Is there a bond in the 13qσ state of LiH³⁺?

An electron in ℝ³ has H = −½Δ − 3/r_A − 1/r_B in atomic units, with A and B fixed R apart. In ξ = (r_A+r_B)/R and η = (r_B−r_A)/R, the level that becomes 13q in the united atom, 13qσ, has axial angular momentum m = 0, no node in ξ and 12 nodes in η. With its energy E(R), does W = E + 3/R have a well, or dip under its limit at infinite R?

Bounds are rounded outwards (lower ones down, upper ones up), with the well's depth rounded down and distances after "good to" up. The percentage comes from the printed numbers.

The levels 1sσ, 2pσ, … differ only in η nodes and never cross. At large R the first 12 go to A's n = 1 to 9 and B's n = 1 to 3, so 13qσ ends at −9/200 on A, with n = 10 and parabolic numbers n₁ = 0, n₂ = 9. There W ≈ −0.04500 + 2/R − 45/R² − 2150/R³ (uncertified), which repels at long range through the charges 1 and 2 of the fragments.

With E = −2p²/R², 2r_Ar_B(H−E) is the sum of X = −∂(ξ²−1)∂ + p²(ξ²−1) − 4Rξ on ξ > 1 and Y = −∂(1−η²)∂ + p²(1−η²) − 2Rη on |η| < 1. X's lowest eigenvalue α and Y's 13th β grow with p and cancel at the level, so 13qσ lies above a trial energy exactly when α + β > 0 there. On Laguerre and Legendre series, X and Y are diagonal plus a sum of squares. Dropping the squares beyond a cut gives exact floors under α and β, and zeroing the coefficients beyond it gives ceilings.
An uncertified scan of the curve suggests three distances, and their energies the trial value W = −0.038, where p² = 1.5R + 0.019R²:
R = 80, p² ≈ 241.60: α ≥ −300.2 and β ≥ 302.8, so α + β ≥ 2.6.
R = 100, p² ≈ 340.00: α ≤ −374.7 and β ≤ 372.3, so α + β ≤ −2.4.
R = 120, p² ≈ 453.60: α ≥ −450 and β ≥ 456, so α + β ≥ 6.
So W is under −0.038 at 100 but above it at 80 and 120, and has a minimum between. Shorter cuts at N Laguerre and L Legendre terms show how many that takes:
N | L | W(80) ≥ | W(100) ≤ | W(120) ≥ | well? | time
2 | 16 | −0.0903 | −0.0279 | −0.3710 | undecided | 8 ms
2 | 18 | −0.0630 | −0.0324 | −0.1734 | undecided | 9 ms
2 | 20 | −0.0547 | −0.0356 | −0.1272 | undecided | 10 ms
3 | 23 | −0.0378 | −0.0382 | −0.0577 | undecided | 10 ms
3 | 26 | −0.0369 | −0.0387 | −0.0363 | yes | 10 ms
4 | 29 | −0.0368 | −0.0387 | −0.0362 | yes | 10 ms

Closer triples narrow it. W(94) is at least 5.0×10⁻⁵ under W(92) and 3.4×10⁻⁵ under W(96). W(94.2) is at least 3.3×10⁻⁷ under W(94) and 5.1×10⁻⁷ under W(94.4). W(94.18) is at least 4.0×10⁻⁹ under W(94.16) and 4.5×10⁻⁹ under W(94.2). So a minimum lies within 0.02 of 94.18, where W ≤ −0.03909.

Here are more enclosures along 13qσ. The kinetic energy T, and W's slope, which the virial theorem gives as −(W+T)/R from unrounded values, are uncertified.
R | E | W + 9/200 | T | slope
57 | [−0.0673, −0.0672] | [0.0303, 0.0305] | 0.118 | −0.0018
75 | [−0.0746, −0.0745] | [0.0104, 0.0105] | 0.0755 | −0.00055
94 | [−0.0711, −0.0710] | [0.0058, 0.0060] | 0.0395 | −4×10⁻⁶
120 | [−0.0612, −0.0611] | [0.0088, 0.0089] | 0.0233 | 0.00011
142 | [−0.0557, −0.0556] | [0.0104, 0.0106] | 0.0291 | 3.8×10⁻⁵
240 | [−0.0502, −0.0501] | [0.0073, 0.0074] | 0.0437 | −2.5×10⁻⁵

To cover the gaps between these points, note that the product RE falls as R grows, with slope −T. So a floor under E at R keeps W ≥ −0.043 inwards as far as (RE + 3)/(−0.043):
E(142) ≥ −0.0557 gives RW ≥ −4.9094, good to 115.
E(115) ≥ −0.0629 gives RW ≥ −4.2335, good to 99.
E(99) ≥ −0.0692 gives RW ≥ −3.8508, good to 89.6.
E(89.6) ≥ −0.0724 gives RW ≥ −3.48704, good to 81.1.
E(81.1) ≥ −0.0742 gives RW ≥ −3.01762, good to 71.
E(71) ≥ −0.0743 gives RW ≥ −2.2753, good to 53.
E(53) ≥ −0.0633 gives RW ≥ −0.3549, good to 9.
E(9) ≥ −0.0476 gives RW ≥ 2.5716, good to 0.
That is 8 steps. W ≥ −0.04 takes 15 steps (0.1 s). W ≥ −0.0392 takes 43 steps (0.4 s).

So the least W for R ≤ 142 is in [−0.0392, −0.03909], a gap of 2.4% of the depth 0.00458 that comes next. Leaving the well outwards costs at least 0.00458 hartree, as W(142) ≥ −0.03451. Its bottom is at least 0.0058 above −9/200, so this well is only metastable.